Is the CCSD density matrix that of any state? Isothiazole (C₃H₃NS) with C1–H1 at 1.8 Å, (10e, 9o)

The model geometry is planar Cs, with these bond lengths in Å: C1–C2 1.41; C1–C3 1.36; C2–N 1.31; N–S 1.63; C3–S 1.71; C1–H1 1.07; C2–H2 1.08; C3–H3 1.07. Angles: C3–C1–C2 110°, N–C2–C1 116°, H1–C1–C2 125°, H2–C2–C1 125°, H3–C3–C1 129°. From there C1–H1 is set to 1.8 Å, the pieces moving rigidly. H is the Coulomb Hamiltonian of 10 electrons in the 9 natural orbitals of a ¹A′ CASSCF/6-31G solution, with 17 inner orbitals (16 a′, 1 a″) kept full. This finite model is defined by its integrals in double precision, and its lower bounds say nothing about the continuum.

Orbitals (Cs labels; main atomic weights):
1 (a″): π(N–S, C3–S); S 3p 84%
2 (a′): σ(C3–H3); H3 1s 41%, C3 2p 40%
3 (a″): π(C–C, C–N); C1 2p 38%, C2 2p 36%
4 (a″): π(C2–N, C1–C3); N 2p 41%, C3 2p 33%
5 (a′): σ(C1–H1); H1 1s 48%, C1 2p 38%
6 (a′): σ*(C1–H1); H1 1s 52%, C1 2p 32%
7 (a″): π*(C–N, N–S, C–S, C–C); C3 2p 32%, N 2p 30%, C2 2p 16%
8 (a″): π*(C–C, C–N); C1 2p 39%, C2 2p 34%
9 (a′): σ*(C3–H3); H3 1s 56%, C3 2p 23%

The determinant Φ with occupations |222220000⟩ lies at −567.0024 hartree. E is H's lowest singlet eigenvalue, in millihartree (mEh) from there, and −E will be called the correlation energy. Which positivity conditions do the CCSD moments break, and does that take the CCSD energy below E?

Energy bounds are rounded outwards (lower ones down, upper ones up), and the Hartree–Fock, MP2, CCSD and CCSD(T) energies towards E. The bounds' gaps, and the percentages that follow, come from the printed numbers.

⟨H⟩ is linear in the one- and two-electron density matrices (the moments), so its minimum under conditions that every state obeys is a lower bound, here certified in interval arithmetic. The minimizing moments are called the optimum. With annihilators a, occupations n = a†a and their total N, ⟨B†B⟩ ≥ 0 for any linear combination B of monomials aa (D), a†a† (Q) or a†a (G). For aaa (T1) or a†aa (T2), the three-electron terms cancel in ⟨B†B + BB†⟩ ≥ 0. The moments are spin-invariant, and obey the sum rules ⟨X(N − 10)⟩ = ⟨XS_z⟩ = 0 for X = 1 or a†a.

Full CI (2,676 ¹A′ functions) gives a state Ψ with the leading weights |222220000⟩ 0.841, |222202000⟩ 0.058, |222020200⟩ 0.029, |221120110⟩ 0.028, |220220020⟩ 0.0083, |202220002⟩ 0.0064. Ψ proves E ≤ −131.335 and is numerically exact, so a lower bound's gap to that is its own slack. MP2, CCSD (iterated from the CISD amplitudes) and CCSD(T) are floating-point values for the same H, on the restricted Hartree–Fock solution that Φ relaxes to. Its HOMO–LUMO gap is 0.52 hartree. In mEh from Φ, it lies at −0.346, MP2 at −79.163, CCSD at −130.604 and CCSD(T) at −131.159.

The CCSD moments are symmetrized matrix elements between its left (Λ) and right states. They obey the sum rules and give its energy, but since the two states differ, squares need not be positive. Like the optima, they are uncertified. In this selection, n with no arrow counts both spins, and S is an orbital's spin.
rounded mean of | Ψ | CCSD | DQG+T1+T2 | DQG
n₁ | 1.994 | 1.995 | 1.994 | 1.989
n₂ | 1.982 | 1.982 | 1.981 | 1.979
n₃ | 1.935 | 1.937 | 1.935 | 1.925
n₄ | 1.889 | 1.889 | 1.888 | 1.875
n₅ | 1.864 | 1.864 | 1.863 | 1.858
n₆ | 0.137 | 0.136 | 0.137 | 0.152
n₇ | 0.114 | 0.113 | 0.114 | 0.123
n₈ | 0.068 | 0.067 | 0.069 | 0.077
n₉ | 0.018 | 0.018 | 0.018 | 0.021
a†₆↑a†₆↓a₅↓a₅↑ | −0.244 | −0.244 | −0.244 | −0.247
a†₇↑a†₇↓a₄↓a₄↑ | −0.173 | −0.175 | −0.173 | −0.180
a†₈↑a†₈↓a₃↓a₃↑ | −0.097 | −0.100 | −0.097 | −0.120
S₇·S₈ | −0.018 | −0.019 | −0.018 | −0.012
S₃·S₄ | −0.018 | −0.018 | −0.018 | −0.012

An eigenvalue is the least value of a condition's mean square over B with coefficients of norm 1. For the CCSD moments:
condition | eigenvalue | its operator B
D | −0.00040 | 0.62 a₈↓a₈↑ − 0.51 a₆↓a₆↑ − 0.40 a₈↓a₇↑ + 0.40 a₈↑a₇↓ − 0.13 a₅↓a₅↑ + …
Q | −0.00046 | 0.54 a†₃↑a†₄↓ − 0.54 a†₃↓a†₄↑ − 0.44 a†₃↑a†₃↓ + 0.42 a†₅↑a†₅↓ + 0.10 a†₆↑a†₆↓ + …
G | −0.00061 | 0.48 a†₃↑a₈↑ + 0.48 a†₃↓a₈↓ + 0.42 a†₅↑a₆↑ + 0.42 a†₅↓a₆↓ − 0.20 a†₄↑a₈↑ + …
T1 | −0.00027 | 0.66 a₈↓a₇↑a₁↑ − 0.64 a₈↑a₇↓a₁↑ + 0.17 a₈↓a₈↑a₄↑ + 0.15 a₇↓a₇↑a₄↑ − 0.14 a₇↓a₇↑a₁↑ + …
T2 | −0.0012 | 0.53 n₆↑a₅↑ + 0.52 n₆↓a₅↑ − 0.41 n₅↓a₅↑ − 0.37 a†₅↓a₆↓a₆↑ − 0.11 a†₈↑a₆↑a₃↑ + …

CCSD violates D, for example on orbitals 5 [σ(C1–H1)] and 6 [σ*(C1–H1)]. Take B₁ = a₅↓a₅↑ and B₂ = a₆↓a₆↑.
rounded mean of | Ψ | CCSD
B₁†B₁ = n₅↑n₅↓ | 0.92773 | 0.92773
B₂†B₂ = n₆↑n₆↓ | 0.06424 | 0.06405
B₁†B₂ = a†₅↑a†₅↓a₆↓a₆↑ | −0.24380 | −0.24390
In the last column the cross term's size exceeds the Cauchy–Schwarz limit √(0.92773×0.06405) = 0.24376. For B = 4B₁ + 15B₂, ⟨B†B⟩ = 16×0.92773 + 225×0.06405 − 120×0.24390 = −0.01307, against 0.04168 in Ψ.

CCSD violates Q, for example on orbitals 3 [π(C–C, C–N)], 4 [π(C2–N, C1–C3)] and 8 [π*(C–C, C–N)]. Take B₁ = a†₈↑a†₈↓, B₂ = a†₄↑a†₄↓ and B₃ = a†₃↑a†₃↓.
rounded mean of | Ψ | CCSD
B₁†B₁ = (1−n₈↑)(1−n₈↓) = 1 − n₈↑ − n₈↓ + n₈↑n₈↓ | 0.94674 | 0.94727
B₂†B₂ = (1−n₄↑)(1−n₄↓) = 1 − n₄↑ − n₄↓ + n₄↑n₄↓ | 0.03717 | 0.03665
B₃†B₃ = (1−n₃↑)(1−n₃↓) = 1 − n₃↑ − n₃↓ + n₃↑n₃↓ | 0.01426 | 0.01353
B₁†B₂ = a₈↓a₈↑a†₄↑a†₄↓ = a†₄↑a†₄↓a₈↓a₈↑ | −0.06115 | −0.05822
B₁†B₃ = a₈↓a₈↑a†₃↑a†₃↓ = a†₃↑a†₃↓a₈↓a₈↑ | −0.09732 | −0.09967
B₂†B₃ = a₄↓a₄↑a†₃↑a†₃↓ = a†₃↑a†₃↓a₄↓a₄↑ | 0.01654 | 0.01656
For B = B₁ − 3B₂ + 11B₃, the last column gives ⟨B†B⟩ = 0.94727 + 9×0.03665 + 121×0.01353 + 6×0.05822 − 22×0.09967 − 66×0.01656 = −0.02213, against 0.14095 in Ψ.

CCSD violates T1, for example on orbitals 1 [π(N–S, C3–S)], 3 [π(C–C, C–N)], 4 [π(C2–N, C1–C3)], 7 [π*(C–N, N–S, C–S, C–C)] and 8 [π*(C–C, C–N)]. Take B₁ = a₄↑a₃↑a₁↑ and B₂ = a₈↑a₇↑a₁↑ (braces are anticommutators).
rounded mean of | Ψ | CCSD
{B₁†, B₁} = n₁↑n₃↑n₄↑ + (1−n₁↑)(1−n₃↑)(1−n₄↑) = 1 − n₁↑ − n₃↑ − n₄↑ + n₁↑n₃↑ + n₁↑n₄↑ + n₃↑n₄↑ | 0.913126 | 0.912500
{B₂†, B₂} = n₁↑n₇↑n₈↑ + (1−n₁↑)(1−n₇↑)(1−n₈↑) | 0.003272 | 0.001740
{B₁†, B₂} = [n₁↑ + (1−n₁↑)]a†₃↑a†₄↑a₈↑a₇↑ = a†₃↑a†₄↑a₈↑a₇↑ | −0.039805 | −0.040104
In the last column the cross term's size exceeds the Cauchy–Schwarz limit √(0.912500×0.001740) = 0.039847. For B = B₁ + 22B₂, ⟨B†B + BB†⟩ = 0.912500 + 484×0.001740 − 44×0.040104 = −0.009916, against 0.745354 in Ψ.

The lower bounds L are:
conditions | L | gap over −E | seconds
DQ | −775.943 | 491% | 0.7
DQG | −143.995 | 9.6% | 0.8
DQG+T1 | −135.127 | 2.9% | 2.3
DQG+T1+T2 | −131.759 | 0.32% | 19
Each comes with an identity ⟨H⟩ − L = a sum of squares, which holds for any moments that obey the sum rules. Split by condition, the certificates found give, in mEh:
certificate | moments | D | Q | G | T1 | T2 | rounding | ⟨H⟩ − L
DQ | Ψ | 48.323 | 596.284 | – | – | – | 0.001 | 644.608
DQ | CCSD | 48.095 | 597.244 | – | – | – | 0.000 | 645.339
DQG | Ψ | 1.289 | 2.584 | 8.785 | – | – | 0.002 | 12.660
DQG | CCSD | 1.237 | 2.622 | 9.531 | – | – | 0.001 | 13.391
DQG+T1 | Ψ | 0.045 | 0.306 | 1.443 | 1.996 | – | 0.002 | 3.792
DQG+T1 | CCSD | 0.029 | 0.257 | 2.149 | 2.088 | – | 0.000 | 4.523
DQG+T1+T2 | Ψ | 0.008 | 0.018 | 0.134 | 0.020 | 0.243 | 0.001 | 0.424
DQG+T1+T2 | CCSD | 0.000 | 0.037 | 0.393 | 0.029 | 0.696 | 0.000 | 1.155

CCSD is at least 0.731 mEh above E (about 0.56% of −E), although no state has its moments. CCSD(T) is at least 0.176 mEh above E (about 0.13% of −E). MP2 is at least 52.172 mEh above E (about 40% of −E).